Can H₈⁷⁺ as a hexagonal bipyramid hold together at any size?

Nuclei 1–6 (charge 1) are at height z = 0, a from the z axis, at azimuths 0°, 60°, …, 300°; nucleus 7 (charge 1) is at (0,0,0.8a); nucleus 8 (charge 1) is at (0,0,−0.8a). They are held fixed. An electron in ℝ³, at distances r₁, …, r₈ from them, has H = −½Δ − 1/r₁ − … − 1/r₈ in atomic units. Does its ground energy E(a), plus the nuclear repulsion, ever fall below hydrogen's −0.5? If the charges are multiplied by t, below which t* does some size fall under the scaled atom's −0.5t²?

Bounds are rounded outwards (lower ones down, upper ones up), with coefficients of −1/a² rounded up and sizes after "up to" rounded down. The gap comes from the printed bounds.

The point group D₆h makes the sites within {1–6} and {7,8} equivalent. The repulsion is u/a with u = 6/1 + 12/1.28 + 1/1.6 + 6/1.73 + 3/2, which with exact distances is between 20.9 and 21.0. So H₈⁷⁺ can be bound only where B = a(−0.5 − E) exceeds u.

Large a. For any vector field F, ‖∇ψ + Fψ‖² ≥ 0 shows that E is above the least value of W = potential + ½div F − ½F². Take F radial, of size Z(1 − r²/(0.5a)²), within 0.5a of each nucleus Z, and zero elsewhere. There the other charges Z′, at distances xa, attract by at most Φ/a + Gr/a², with Φ = Σ Z′/x and G = Σ Z′/(x(x − 0.5)). So W ≥ −Z²/2 − Φ/a − Gr/a² + (Z²r²/2 − 2Zr)/(0.5a)². Minimizing over r leaves −Z²/2 − Φ/a − (2 + 0.25G/Z)²/(0.5a²). Outside, W is harmonic, and it jumps up on leaving a sphere, so it is no lower. With exact distances and Φ and G rounded up, E is above the least of these:
site 1: Φ = 2/1 + 2/1.28 + 2/1.73 + 1/2 ≈ 5.22 and G = 2/(1×0.5) + 2/(1.28×0.781) + 2/(1.73×1.23) + 1/(2×1.5) ≈ 7.28, giving −0.5 − 5.22/a − 29.2/a²;
site 7: Φ = 6/1.28 + 1/1.6 ≈ 5.32 and G = 6/(1.28×0.781) + 1/(1.6×1.1) ≈ 6.58, giving −0.5 − 5.32/a − 26.6/a².

Small a. E rises with a (Lieb–Simon) from the united atom's −32, so B ≤ u up to a = 20.9/31.5 ≥ 0.66. Birman–Schwinger floors carry that on. They keep one shell of Sturmians a site, and overstate the attraction by giving all later shells the next one's strength, 1/2:
E(0.66) ≥ −11.5 covers a ≤ 20.9/11, so up to 1.9.
From 1.9 on, the large-a formula gives B ≤ 20.6 ≤ 20.9. So no size of this H₈⁷⁺ is bound. It takes one step with one shell (20 ms) and one step with 2 shells (10 ms).

Charges times t, at size a/t, have t² times the energy and t³ times the repulsion, so t* = sup B/u. (Below it the cluster beats one atom and bare nuclei, though it may still break up in other ways.) The floors below use 19 shells. Between rows E rises, and a²E lies above its chord, being a minimum of functions linear in a. That gives a ceiling on B throughout the stretch from the row before. The last column, from Gaussians, is uncertified.
a | E ≥ | B ≤ | B ≤, throughout | B ≈
0.5 | −10.98 | 5.24 | 5.49 | 5.24
1 | −6.554 | 6.06 | 6.06 | 6.05
1.5 | −4.703 | 6.31 | 6.31 | 6.30
2 | −3.680 | 6.36 | 6.37 | 6.36
2.5 | −3.030 | 6.33 | 6.37 | 6.32
3 | −2.581 | 6.25 | 6.33 | 6.24
4 | −2.003 | 6.02 | 6.25 | 6.00
5 | −1.654 | 5.77 | 6.02 | 5.75
6 | −1.431 | 5.59 | 5.77 | 5.54
8 | −1.190 | 5.52 | 5.63 | 5.35
10 | −1.069 | 5.69 | 5.70 | 5.33
12 | −1.001 | 6.02 | 6.02 | 5.32
15 | −0.9503 | 6.76 | 6.76 | 5.31
20 | −0.8340 (large-a formula) | 6.68 | 6.90 | 5.31
Beyond 20, the large-a formula gives B ≤ 6.68. At a = 2 a Sturmian trial function has E ≤ −3.678, so B reaches 6.35. The ceiling 6.9 comes from 15 ≤ a ≤ 20, where B is really about 5.31, so most of the slack there is in the floors. So 6.35/21 ≤ t* ≤ 6.9/20.9, or t* is in [0.302, 0.331], a gap of 9.6% of the lower end.